The mixture A₄B₂C₂ in a two-dimensional trap, with Gaussian forces

Four bosons A of mass 1, two bosons B of mass 2 and two bosons C of mass 3 move in ℝ², each with p²/2m + ½mx² (ħ = ω = 1). A pair at distance r has V = 0.2 exp(−r²/2.25) for AA, V = 0.4 exp(−r²/2.25) for AB, V = −0.2 exp(−r²/2.25) for AC, V = 0.4 exp(−r²/2.25) for BB, V = −0.4 exp(−r²/2.25) for BC and V = 0.2 exp(−r²/2.25) for CC. E is the ground-state energy.

Bounds, including those on the pairs' levels, are rounded outwards (lower ones down, upper ones up). The gap and percentages come from the printed numbers.

The total mass is 4 + 4 + 6 = 14. Post's identity makes H − 1 a sum of pair terms ½wp² + ½kr² + V, with k = mm′/14 and w = (m + m′)²/(14mm′). Bazley's projection certifies their levels.
pair | number | k | w | √(wk) | first order | level ≥
AA | 6 | 1/14 | 2/7 | 0.1429 | 0.1429 + 0.1059 | 0.2380
AB | 8 | 1/7 | 9/28 | 0.2143 | 0.2143 + 0.2400 | 0.4269
AC | 8 | 3/14 | 8/21 | 0.2857 | 0.2857 − 0.1256 | 0.1562
BB | 1 | 2/7 | 2/7 | 0.2857 | 0.2857 + 0.2769 | 0.5470
BC | 4 | 3/7 | 25/84 | 0.3571 | 0.3571 − 0.2919 | 0.0572
CC | 1 | 9/14 | 2/7 | 0.4286 | 0.4286 + 0.1543 | 0.5812
So E ≥ 1 + 6 × 0.2380 + 8 × 0.4269 + 8 × 0.1562 + 0.5470 + 4 × 0.0572 + 0.5812 = 8.4498.

The internal kinetic energy of A₄, B₂ and C₂ can be reshared, since any normalized mix of pᵢ − P/N, pⱼ − P′/N′ and two species' relative momentum is conjugate to r, with P and P′ their total momenta. A share s from N bosons of total mass M gives like pairs w = 4s/M, and n unlike pairs √w = Σ√(s(N − 1)²/Mn) + √((M + M′)²/14MM′n). A gives 0.15 (was 2/7) to AA, 0.13 (was 2/7) to AB and 0.72 (was 3/7) to AC; B gives 0.12 (was 2/7) to AB, 0.15 (was 2/7) to BB and 0.73 (was 3/7) to BC; C gives 0.33 (was 2/7) to AC, 0.36 (was 2/7) to BC and 0.31 (was 3/7) to CC (0.78 s to optimize).
pair | w, rounded down | √(wk) | first order | level ≥
AA | 0.15 × 1 ≥ 0.15000 | 0.1035 | 0.1035 + 0.1216 | 0.2111
AB | [√(0.13 × 9/32) + √(0.12 × 1/32) + √(1/28)]² ≥ 0.19486 | 0.1668 | 0.1668 + 0.2633 | 0.3974
AC | [√(0.72 × 9/32) + √(0.33 × 1/48) + √(25/672)]² ≥ 0.52677 | 0.3360 | 0.3360 − 0.1179 | 0.2144
BB | 0.15 × 1 ≥ 0.15000 | 0.2070 | 0.2070 + 0.3026 | 0.4925
BC | [√(0.73 × 1/16) + √(0.36 × 1/24) + √(25/336)]² ≥ 0.37069 | 0.3986 | 0.3986 − 0.2830 | 0.1074
CC | 0.31 × 2/3 ≥ 0.20666 | 0.3645 | 0.3645 + 0.1597 | 0.5226
Now E ≥ 1 + 6 × 0.2111 + 8 × 0.3974 + 8 × 0.2144 + 0.4925 + 4 × 0.1074 + 0.5226 = 8.6057.

From above take exp(−½Σar²), with a = 0.05 for AA, 0.085 for AB, 0.24 for AC, 0.21 for BB, 0.52 for BC and 0.6 for CC. A pair has ⟨r²⟩ = R and ⟨exp(−r²/2.25)⟩ = (1 + R/2.25)^(−1), where R is its resistance in a network of conductances a. Modes within A have stiffness 4 × 0.05 + 2 × 0.085 + 2 × 0.24 = 0.85, within B have stiffness 4 × 0.085 + 2 × 0.21 + 2 × 0.52 = 1.8 and within C have stiffness 4 × 0.24 + 2 × 0.52 + 2 × 0.6 = 3.2. Energies are rounded up.
pair | R | (1/2)a(1/m + 1/m′) | (1/2)kR | ⟨V⟩ | all such pairs
AA | 2/0.85 ≈ 2.353 | 0.05000 | 0.08404 | 0.09777 | 1.39086
AB | (3/4)/0.85 + (1/2)/1.8 + 1/1.678 ≈ 1.756 | 0.06375 | 0.12543 | 0.22467 | 3.31080
AC | (3/4)/0.85 + (1/2)/3.2 + 1/2.4325 ≈ 1.4497 | 0.16000 | 0.15533 | −0.12163 | 1.54960
BB | 2/1.8 ≈ 1.111111 | 0.10500 | 0.15874 | 0.26777 | 0.53151
BC | (1/2)/1.8 + (1/2)/3.2 + 1/2.582 ≈ 0.8213 | 0.21667 | 0.17600 | −0.29303 | 0.39856
CC | 2/3.2 ≈ 0.6250 | 0.20000 | 0.20090 | 0.15653 | 0.55743
With the centre of mass, E ≤ 8.7388.

So 8.6057 ≤ E ≤ 8.7388. The gap 0.1331 is 2.7% of the trial state's Σ|⟨V⟩| = 4.95, and resharing closed 54% of Post's. Gaussians of the unrounded widths overshoot the reshared levels by totals of 0.0155 for AA, 0.0655 for AB, 0.0078 for AC, 0.0015 for BB, 0.0050 for BC and 0.0002 for CC, leaving 0.0376 for the trial state's extra kinetic energy and rounding. Repulsion wins, as E is above the free 8.

Changing only AB gives:
V for AB | A's share to AB | Post | reshared | upper
−0.4 exp(−r²/2.25) | 0.464 | 4.670 | 4.844 | 4.883
0.2 exp(−r²/2.25) | 0.2 | 7.657 | 7.770 | 7.821
0.8 exp(−r²/2.25) | 0.14 | 9.642 | 9.801 | 10.470